Density-matrix conditions for a ring of 9 sites in the extended Hubbard model

The nine sites have one orbital each, and the nine bonds are 1–2–…–9 and 1–9. The Hamiltonian is H = −t Σ hᵢⱼ + U Σ nᵢ↑nᵢ↓ + V Σ (nᵢ − 1)(nⱼ − 1), where hᵢⱼ = Σσ (c†ᵢσ cⱼσ + h.c.) hops along a bond. Here t = 1, U = 3 and V = 1 on the bonds, so energies are in units of t.

We bound E₀, the lowest energy of this finite lattice model with eight electrons and any spin, by minimizing ⟨H⟩ under conditions that every two-electron density matrix obeys. The dual solutions are verified in interval arithmetic.

Bounds are rounded outwards (lower ones down, upper ones up). Gaps, gains and their percentages come from the printed numbers.

The one-electron levels are −2, −1.532 (twice), −0.347 (twice), 1 (twice) and 1.879 (twice), so eight free electrons leave an open shell, with two in the two orbitals at −0.347. The best determinant found, which breaks spin symmetry with |n↑ − n↓| up to 0.51, gives E₀ ≤ −7.538 and a Lanczos vector of spin 1 over 15,876 determinants gives E₀ ≤ −8.056, a correlation energy of 0.518.

Averaged over spin rotations and the 18 permutations of the sites that preserve H, the one- and two-electron density matrices have 130 distinct entries, which fix ⟨H⟩ and are tied by ⟨Σnᵢ⟩ = 8 and ⟨c†c(Σnᵢ − 8)⟩ = 0. Condition D asks for ⟨A†A⟩ ≥ 0 for every combination A of products cc, which gives blocks of 45 singlet and 36 triplet pairs. Alone, it lets all 28 electron pairs take the ground state of two electrons with the one-body terms divided by 7, after the products of charges are expanded. That energy is at least −1.0929 for a singlet and −1.0610 for a triplet, so E₀ ≥ 9 + 28×(−1.0929) = −21.6012. This puts 5.42 electrons in one orbital.

Q does the same for c†c†, and G for c†c less a constant, with 81 charge and 81 spin operators. T1 and T2 ask for ⟨A†A + AA†⟩ ≥ 0 with A made of ccc or of c†cc, in which three-electron terms cancel; T2 has 729 spin-½ and 324 spin-3/2 operators. Symmetry splits the blocks further.

conditions | largest block | seconds | E₀ ≥ | gap/correlation energy
DQ | 25 | 0.1 | −10.604 | 492%
DG | 41 | 0.3 | −8.526 | 91%
DQG | 41 | 0.3 | −8.473 | 81%
DQG + T1 | 120 | 1.6 | −8.326 | 52%
DQG + T2 terms within a bond | 41 | 0.4 | −8.473 | 81%
DQG + T2 terms on any two sites | 113 | 0.9 | −8.434 | 73%
DQG + T1 + T2 | 365 | 37 | −8.250 | 37%

The optima found violate the missing conditions by these lowest eigenvalues, for A with a unit vector of coefficients over distinct products of spin orbitals.

optimum | Q (singlet, triplet) | G (charge, spin) | T1 (spin ½, 3/2) | T2 (spin ½, 3/2)
D | −2.3, −2.3 | −7.6, −16 | −3.0, −3.0 | −16, −16
DQ | imposed | −0.80, −0.099 | −0.41, −0.14 | −0.86, −0.21
DG | −0.14, −0.0073 | imposed | −0.14, −0.040 | −0.15, −0.035
DQG | imposed | imposed | −0.026, −0.033 | −0.043, −0.030
DQG + T1 | imposed | imposed | imposed | −0.011, −0.012

A most violated T2 operator at the DQG optimum has 4%, 35% and 61% of its weight on one, two and three sites. Of the 0.223 that T1 and T2 gain together, T1 alone brings 66% and T2 within bonds 0%. Taking one block out of DQG lowers its unrounded bound by 1.971 for G's charge block, 0.236 for G's spin block, 0.108 for D's singlets, 0.051 for Q's singlets, 0.013 for D's triplets and 0.002 for Q's triplets. Some of the uncertified optimal moments compare with the symmetry-averaged trial state's as follows.

moment | DQ | DQG | all five | trial state
⟨n₁↑n₁↓⟩ | 0.084 | 0.104 | 0.119 | 0.129
⟨h₁₂⟩ | 0.983 | 1.106 | 1.116 | 1.135
⟨S₁·S₂⟩ | −0.232 | −0.233 | −0.212 | −0.181
natural occupation 3 | 1.798 | 1.903 | 1.912 | 1.925
natural occupation 4 | 0.937 | 0.983 | 0.978 | 0.995
natural occupation 5 | 0.937 | 0.983 | 0.978 | 0.995
natural occupation 6 | 0.203 | 0.097 | 0.090 | 0.063

As the electron number N varies, the first three rungs give these lower bounds.

N | best determinant | trial spin | E₀ ≤ | DQ | DG | DQG | last gap/correlation energy
4 | −4.213 | 1 | −4.575 | −5.095 | −4.708 | −4.690 | 32%
5 | −6.038 | 1/2 | −6.572 | −7.477 | −6.848 | −6.773 | 38%
6 | −7.553 | 0 | −8.205 | −9.250 | −8.368 | −8.343 | 21%
7 | −7.731 | 1/2 | −8.356 | −10.102 | −8.781 | −8.734 | 60%
8 | −7.538 | 1 | −8.056 | −10.604 | −8.526 | −8.473 | 81%
9 | −6.481 | 1/2 | −7.206 | −9.988 | −7.596 | −7.561 | 49%
10 | −4.915 | 0 | −5.630 | −7.643 | −5.966 | −5.846 | 30%